Grand potential of free fermions on the square lattice at T = 1/2

The infinite square lattice has a site at each integer (r₁,r₂). Bonds join sites that differ by (1,0) or (0,1). Spinless fermions hop with the one-particle matrix h, whose elements are −1 on every bond, with site energies 1 measured from the chemical potential. With Boltzmann's constant 1, bound W = 1/2 − T ln 2 − Ω, where Ω is the grand potential per site.

Bounds are rounded outwards (lower ones down, upper ones up), and the gaps between them come from the printed numbers.

Over h's eigenvalues ε, Ω = ⟨ε⟩/2 − T⟨ln 2cosh(ε/2T)⟩. So W is the mean of g(x) = (1/2) ln cosh(√x) over the spectrum of x = h². As a sum of T ln(1 + x/ν²) over Matsubara frequencies ν, g has derivatives of alternating sign. The largest absolute row sum of h is 5, so x ≤ 25.

Summing the squares in a row of hᵏ gives the diagonal of h²ᵏ.
h²: 5×1² = 5; h⁴: 5² + 8×2² + 4×1² = 61; h⁶: 13² + 4×12² + 4×6² + 12×3² + 4×1² = 1001; h⁸: 61² + 4×40² + 4×36² + 4×22² + 8×12² + 4×6² + 12×4² + 4×1² = 18733.

For k = 0, 1, …, the moments mₖ = ⟨xᵏ⟩ begin 1, 5, 61, 1001, 18733, 375745, 7858225, 168992045. The means of (25 − x)xᵏ begin 20, 64, 524, 6292, 92580, 1535400.

A Gauss, Radau or Lobatto rule replaces the spectrum by a few weighted nodes with the same moments up to order K, fixing none, one or both ends of x's range as nodes. The others are the roots of a polynomial that is orthogonal under the weight which vanishes at those ends. The rule integrates a Hermite interpolant of g, whose remainder has one sign, so rules with a node at 0 give lower bounds and the others upper bounds.
K = 1: Lobatto gives (4/5) g(0) + (1/5) g(25), so W ≥ 0.430.
   Gauss gives g(5), so W ≤ 0.778.
K = 2: Radau gives (36/61) g(0) + (25/61) g(61/5), so W ≥ 0.573.
   Radau gives (100/109) g(16/5) + (9/109) g(25) ≈ 0.5153 + 0.1778, so W ≤ 0.694.
K = 3: Lobatto gives 0.48733 g(0) + 0.46494 g(131/16) + (321/6725) g(25) ≈ 0 + 0.5048 + 0.1028, so W ≥ 0.607.
   Gauss, from the roots of 3x² − 58x + 107, gives 0.8070 g((29 − 2√130)/3) + 0.19303 g((29 + 2√130)/3) ≈ 0.3224 + 0.3342, so W ≤ 0.657.
K = 4: Radau, from the roots of 107x² − 2717x + 11726, gives 0.3981 g(0) + 0.4848 g(5.513) + 0.1171 g(19.88) ≈ 0 + 0.403 + 0.220, so W ≥ 0.623.
   Radau, from the roots of 133x² − 1923x + 2669, gives 0.72943 g(1.5552) + 0.239634 g(12.9034) + 0.03094 g(25) ≈ 0.23096 + 0.34744 + 0.06663, so W ≤ 0.646.
K = 5: Lobatto, from the roots of 8007x² − 164257x + 557666, gives 0.34691 g(0) + 0.48483 g(4.294) + 0.14672 g(16.22) + 0.021535 g(25) ≈ 0 + 0.3381 + 0.2446 + 0.0464, so W ≥ 0.6291.
   Gauss, from the roots of 1167x³ − 36957x² + 269486x − 261220, gives 0.64260 g(1.1416) + 0.276554 g(9.18896) + 0.080850 g(21.338) ≈ 0.15643 + 0.32364 + 0.15872, so W ≤ 0.6388.
K = 6: Radau, from the roots of 783660x³ − 29695551x² + 304836901x − 710021438, gives 0.2997 g(0) + 0.46885 g(3.2947) + 0.171325 g(12.3731) + 0.060087 g(22.226) ≈ 0 + 0.26915 + 0.24202 + 0.12082, so W ≥ 0.6319.
   Radau, from the roots of 1209135x³ − 32227656x² + 191543131x − 148967303, gives 0.5825 g(0.9132) + 0.2997 g(7.326) + 0.1021 g(18.41) + 0.01569 g(25) ≈ 0.1166 + 0.3024 + 0.1837 + 0.0338, so W ≤ 0.6365.

Gaps are relative to the last row's midpoint, W ≈ 0.634, and some odd K are skipped.
K | W ≥ | W ≤ | gap/W
6 | 0.6319 | 0.6365 | 0.73%
7 | 0.6331 | 0.6354 | 0.36%
8 | 0.6338 | 0.6349 | 0.17%
10 | 0.63420 | 0.63446 | 0.041%
12 | 0.634297 | 0.634359 | 0.0098%
14 | 0.634319 | 0.634336 | 0.0027%
16 | 0.6343252 | 0.6343293 | 0.00065%
18 | 0.6343266 | 0.6343278 | 0.00019%
19 | 0.63432691 | 0.63432745 | 8.5×10⁻⁵%
These rules and 20 exact moments took 0.2 s. The high-temperature series begins 5/4 − 61/24 + 1001/90 − 318461/5040 ≈ −53.36, with growing terms. Over a range of T, K = 8 gives:
T | W ≥ | W ≤
2 | 0.280884 | 0.280885
1 | 0.459412 | 0.459422
1/2 | 0.6338 | 0.6349
1/4 | 0.755 | 0.766
1/8 | 0.821 | 0.848

The derivatives of ½√x tanh(√x/2T) and of √x alternate too. At K = 19, the first gives the energy −0.3568767 ≤ ⟨H − μN⟩ ≤ −0.3568699 per site, hence for the entropy s = (⟨H − μN⟩ − Ω)/T, 0.248047 ≤ s ≤ 0.248063. The second gives −0.423 ≤ Ω ≤ −0.412 at T = 0.